A decomino in the magnetic field B = 2

· ■ ■ ■ ■
· ■ ■ ■ ·
■ ■ ■ · ·

These unit squares have the origin at the picture's lower left corner. Bound the lowest eigenvalue λ₁ of the continuum (−i∇ − A)², with curl A = B and hard walls.

Bounds, including that on |A|, are rounded outwards (lower ones down, upper ones up). Percentages come from the printed bounds.

The flux is 2×10/2π = 3.18 quanta. Take A = B(0.1x − 0.6y + 0.7, 0.4x − 0.1y − 0.7).

hull corner | A/B | squared
(0, 0) | (0.7, −0.7) | 0.98
(3, 0) | (1, 0.5) | 1.25
(5, 2) | (0, 1.1) | 1.21
(5, 3) | (−0.6, 1) | 1.36
(1, 3) | (−1, −0.6) | 1.36
(0, 1) | (0.1, −0.8) | 0.65

So |A| ≤ 1.17B, and by the triangle inequality no √λₙ moves faster than 1.17 per unit of B. If the bound so carried for level n exceeds Ritz value n − 1, Lehmann–Goerisch restores tight lower bounds below n. Each step thus spends at least one level. At B = 0, where Lehmann–Goerisch starts the chain from Liu's bound on a higher level, 2.6726 ≤ λ₁ ≤ 2.6729. Each row carries one bound to the next field, checks it against the Ritz value below it, and encloses λ₁ there.

at the old B | new B | carried bound | Ritz | λ₁
λ₂₂ ≥ 37.54 | 0.1 | (√37.54 − 0.117)² ≥ 36.11 | λ₂₁ ≤ 35.53 | 2.673 to 2.675
λ₂₀ ≥ 34.39 | 0.3 | (√34.39 − 0.234)² ≥ 31.70 | λ₁₉ ≤ 31.26 | 2.683 to 2.684
λ₁₉ ≥ 31.10 | 0.34 | (√31.10 − 0.0468)² ≥ 30.58 | λ₁₈ ≤ 29.88 | 2.686 to 2.687
λ₁₈ ≥ 29.68 | 0.36 | (√29.68 − 0.0234)² ≥ 29.42 | λ₁₇ ≤ 29.04 | 2.687 to 2.689
λ₁₇ ≥ 28.81 | 0.4 | (√28.81 − 0.0468)² ≥ 28.30 | λ₁₆ ≤ 27.96 | 2.691 to 2.692
λ₁₆ ≥ 27.72 | 0.54 | (√27.72 − 0.1638)² ≥ 26.02 | λ₁₅ ≤ 25.70 | 2.706 to 2.708
λ₁₅ ≥ 25.57 | 0.64 | (√25.57 − 0.117)² ≥ 24.40 | λ₁₄ ≤ 24.24 | 2.720 to 2.721
λ₁₄ ≥ 24.06 | 0.72 | (√24.06 − 0.0936)² ≥ 23.15 | λ₁₃ ≤ 22.89 | 2.733 to 2.734
λ₁₃ ≥ 22.72 | 0.88 | (√22.72 − 0.1872)² ≥ 20.97 | λ₁₂ ≤ 20.81 | 2.763 to 2.764
λ₁₂ ≥ 20.75 | 0.94 | (√20.75 − 0.0702)² ≥ 20.11 | λ₁₁ ≤ 19.85 | 2.776 to 2.777
λ₁₁ ≥ 19.75 | 1.08 | (√19.75 − 0.1638)² ≥ 18.32 | λ₁₀ ≤ 18.14 | 2.808 to 2.810
λ₁₀ ≥ 18.10 | 1.22 | (√18.10 − 0.1638)² ≥ 16.73 | λ₉ ≤ 16.62 | 2.846 to 2.847
λ₉ ≥ 16.54 | 1.42 | (√16.54 − 0.234)² ≥ 14.69 | λ₈ ≤ 14.58 | 2.906 to 2.908
λ₈ ≥ 14.53 | 1.5 | (√14.53 − 0.0936)² ≥ 13.82 | λ₇ ≤ 13.62 | 2.933 to 2.934
λ₇ ≥ 13.58 | 1.64 | (√13.58 − 0.1638)² ≥ 12.39 | λ₆ ≤ 12.19 | 2.983 to 2.985
λ₆ ≥ 12.14 | 1.84 | (√12.14 − 0.234)² ≥ 10.56 | λ₅ ≤ 10.50 | 3.062 to 3.063
λ₅ ≥ 10.39 | 1.92 | (√10.39 − 0.0936)² ≥ 9.795 | λ₄ ≤ 9.654 | 3.096 to 3.097
λ₄ ≥ 9.580 | 2 | (√9.580 − 0.0936)² ≥ 9.009 | λ₃ ≤ 7.105 | 3.13145 to 3.13175

After 18 steps with 1331 quintic functions (8.0 s), 3.13145 ≤ λ₁ ≤ 3.13175, a width of 0.065% of the magnetic shift, which is about 3.13175 − 2.6726 = 0.45915. Also 4.995 ≤ λ₂ ≤ 4.997 and 7.102 ≤ λ₃ ≤ 7.105. The Landau bound λ₁ ≥ B reaches 64% of λ₁, and the diamagnetic bound, which is the field-free 2.6726, reaches 85%. Uncertified, the field-free state has the position covariance C ≈ [0.289, 0.078; 0.078, 0.277], so its shift B² det C/tr C ≈ 0.523 in the best linear gauge is 1.14 times the true one.